Weighted clusters for the spin-1 Heisenberg model on the kagome lattice with fully connected hexagons, J = (1, 1, 0.5)

Spins 1 sit on the infinite kagome lattice with fully connected hexagons. Its 2D cell has three sites (A1 to A3), and A2(0,−1) is A2 shifted by (0,−1) cells. Each cell's 15 bonds form three symmetry classes:
class 1, J₁ = 1: A1–A2, A1–A2(0,−1), A1–A3, A1–A3(1,−1), A2–A3, A2–A3(1,0) (making a connected net)
class 2, J₂ = 1: A1–A2(−1,0), A1–A2(1,−1), A1–A3(1,0), A1–A3(0,−1), A2–A3(0,1), A2–A3(1,−1) (second neighbours, making separate nets)
class 3, J₃ = 0.5: A1–A1(1,0), A2–A2(1,−1), A3–A3(0,1) (diameters of the hexagons, making chains)
H = Σ J Sᵢ·Sⱼ counts each bond once, with ħ = 1. Bound the ground-state energy per site, e.

Bounds are rounded outwards (lower ones down, upper ones up), and a tiny safety margin can shift even round values. Unless stated otherwise, gaps and percentages come from the printed numbers.

Let c₁, c₂, c₃ be the means of ⟨S·S⟩ over each class. Then e = 2c₁ + 2c₂ + 0.5 c₃. Adding angular momenta shows −c₃ ≥ −1 on a bond and 6c₁ + 6c₂ + 3c₃ ≥ −6 on a 6-site simplex (A1, A3, A1(−1,0), A2(−1,0), A2(0,−1), A3(0,−1)). Multiplying by 0.5 and 1/3 and summing gives e ≥ −2.5000.

Any state bounds e from above. These repeat a unit along the given cell vectors, perhaps with commuting or disjoint gates on top, so that interval arithmetic can evaluate them on the infinite lattice.
optimized unit | repeated by | e ≤
three unentangled spins | (1,0) (0,1) | −1.5 + 10⁻⁶
three spins with 15 commuting gates exp(−iθSᶻSᶻ), one a bond, in local axes | (1,0) (0,1) | −1.7889
two 10-site and one 1-site cluster | (3,−4) (1,1) | −1.7166
one 10-site and one 8-site cluster joined by six 3-site gates | (3,−3) (1,1) | −1.8047

For Anderson's cluster bound, spread one cell's total couplings, 6 for c₁, 6 for c₂ and 1.5 for c₃, over the matching terms in a cluster, to make an operator W. Averaged over its symmetry copies, ⟨W⟩ = 3e in the ground state, so e ≥ λ/3 for its lowest eigenvalue λ. The weights can be tuned, and other terms added with weights that cancel over equivalent places, since neither changes that average. These are six of 49 clusters tried with tuned weights, each the best trade-off of bound and simplicity in its size range, except V, picked as a weaker contrast:
I, a tetrahedron: A1, A3, A2(−1,0), A3(0,−1)
II, a 5-site simplex: A1, A3, A1(−1,0), A2(−1,0), A3(0,−1)
III, a 5-site simplex with two of its 22 neighbours: A1, A3, A1(−1,0), A2(−1,0), A3(0,−1), A3(−1,0), A1(−1,1)
IV, a triangle with five of its 17 neighbours: A1, A2, A1(1,0), A3(1,0), A3(1,−1), A2(1,−1), A1(0,1), A3(0,1)
V, a class-3 bond with six of its 14 neighbours: A1, A1(1,0), A1(−1,0), A1(2,0), A3, A2(1,0), A2(0,−1), A3(2,−1)
VI, a 5-site simplex with five of its 22 neighbours: A1, A3, A1(−1,0), A2(−1,0), A3(0,−1), A2(0,−1), A3(−1,0), A1(−1,1), A3(−1,1), A1(−2,1)

The table has certified lower bounds on e, with the number of free weights in brackets. The gap is from a row's best bound to the best trial state's energy, relative to that energy's magnitude, 1.8047.
cluster | sites | bonds by class | equal weights | tuned weights | added pair terms | added four-site terms | gap | seconds
I | 4 | 2+3+1 | −3.8334 | −3.0001 (1) | −3.0001 (2) | none free | 66% | <0.1
II | 5 | 4+4+2 | −3.0001 | −2.5001 (3) | −2.5001 (6) | −2.5001 (7) | 39% | 0.2
III | 7 | 8+5+2 | −3.2075 | −2.3302 (6) | −2.3117 (14) | −2.2930 (24) | 27% | 1
IV | 8 | 9+7+3 | −2.5099 | −2.2607 (16) | −2.2259 (40) | −2.1989 (119) | 22% | 9
V | 8 | 4+6+3 | −4.0322 | −3.0001 (2) | −2.9900 (4) | none free | 66% | 0.6
VI | 10 | 12+10+5 | −2.5374 | −2.0864 (13) | −2.0653 (34) | not run | 14% | 32
On VI, tuned weights close 62% of the gap from −2.5374 and added pair terms 2.9%. The 7 sites of III beat the 8 of V by 0.697.

Number the sites of VI from 1 to 10. Each row's terms share its weight evenly.
for | terms | equal weight | mean in a ground state of that W | tuned weight
c₁ | 1–2, 3–5 | 1 | −0.763 | 0.797
c₁ | 1–6, 5–6 | 1 | −0.746 | 0.187
c₁ | 2–4, 3–4 | 1 | −0.365 | 2.086
c₁ | 2–8, 3–7 | 1 | −1.212 | 0.316
c₁ | 4–7, 4–8 | 1 | −0.008 | 1.956
c₁ | 7–10, 8–9 | 1 | −1.169 | 0.658
c₂ | 1–4, 4–5 | 1.2 | −0.701 | 2.155
c₂ | 1–5 | 0.6 | −0.837 | 0.459
c₂ | 2–3 | 0.6 | −1.030 | 0.37
c₂ | 2–6, 3–6 | 1.2 | −0.505 | 0.267
c₂ | 4–9, 4–10 | 1.2 | −0.384 | 2.08
c₂ | 7–8 | 0.6 | −1.348 | 0.261
c₂ | 9–10 | 0.6 | −1.400 | 0.408
c₃ | 1–3, 2–5 | 0.6 | 0.884 | 0.679
c₃ | 4–6 | 0.3 | 0.918 | 0.246
c₃ | 7–9, 8–10 | 0.6 | 0.873 | 0.575
Equal weights let c₁ be −1.212 on 2–8 but −0.008 on the equivalent 4–7. Tuning gives these two terms the weights 0.16 and 0.98, and both means become −0.589 in a mixture of the tuned W's lowest states. For total Sᶻ = 1, 2, 3, 4, 5, W's lowest levels are −6.2593, −6.2593, −6.2593, −6.2586, −6.1691, and no other sector goes below the least of them. With these rounded weights, interval Cholesky factorization proves W ≥ −6.2593, so e ≥ −2.0865. The table's −2.0864 comes from a separate certificate, with the weights tuned to seven decimals.

That optimum still tells apart operators that the lattice makes equivalent. Added terms equalize the sets (a), (b) and (c) in turn, each the best of up to four tried, using ten of the 21 further free weights.
set | added terms | mean just before its turn | weight
(a) | S·S on 1–7, 5–8 | −0.177 | −0.003
(a) | S·S on 2–10, 3–9 | −0.143 | 0.199
(a) | S·S on 6–7, 6–8 | −0.479 | −0.196
(b) | (S·S)² on 1–4, 4–5 | 1.597 | 0.046
(b) | (S·S)² on 1–5 | 1.322 | −0.066
(b) | (S·S)² on 2–3 | 1.510 | 0.013
(b) | (S·S)² on 2–6, 3–6 | 1.580 | 0.003
(b) | (S·S)² on 4–9, 4–10 | 1.604 | 0.043
(b) | (S·S)² on 7–8 | 1.588 | 0.022
(b) | (S·S)² on 9–10 | 1.288 | −0.061
(c) | S·S on 1–8, 5–7 | 0.780 | −0.225
(c) | S·S on 2–7, 3–8 | 0.857 | 0.094
(c) | S·S on 2–9, 3–10 | 0.798 | 0.131
The 16 earlier weights are now 0.721, 0.292, 2.091, 0.328, 1.994, 0.574, 2.159, 0.499, 0.354, 0.23, 2.095, 0.313, 0.35, 0.769, 0.134, 0.597. With this rounding, W ≥ −6.1989, so e ≥ −2.0663, a gain of 0.0202. With unrounded weights, the three steps bring 59%, 34% and 7% of the gain. The table's −2.0653 comes from a separate certificate, with all 34 free weights tuned to seven decimals.

The best lower bound is the table's entry for VI with added pair terms, whose certificate isn't printed. So −2.0653 ≤ e ≤ −1.8047, which is 0.3047 to 0.5653 below the unentangled state's −1.5.
uncertified mean | optimum of cluster VI | best trial state | difference × coefficient in e
c₁ | −0.5921 | −0.5723 | 0.0396
c₂ | −0.6556 | −0.5413 | 0.2286
c₃ | 0.8602 | 0.8451 | −0.0076
The last column adds up to 0.2606, which is cluster VI's gap.

Retuning cluster IV, without added terms, at other values of J₂ gives these bounds, beside its uncertified means:
J₂ | e ≥ | c₁ | c₂ | c₃
0.25 | −1.9340 | −0.81 | 0.55 | −1.16
0.5 | −1.7140 | −0.85 | 0.19 | −0.41
0.75 | −1.8960 | −0.67 | −0.67 | 0.91
1.25 | −2.6599 | −0.51 | −0.82 | 0.83
1.5 | −3.0798 | −0.44 | −0.86 | 0.75
2 | −3.9566 | −0.34 | −0.89 | 0.61
Used as a trial state at another J₂, the original ground state has energy e + (2c₂)(J₂ − 1), which can't be below that row's bound. Since e ≤ −1.8047, J₂ = 2 gives c₂ ≥ (−3.9566 + 1.8047)/2 ≥ −1.076 and J₂ = 0.5 gives c₂ ≤ (−1.7140 + 1.8047)/(−1) ≤ −0.090.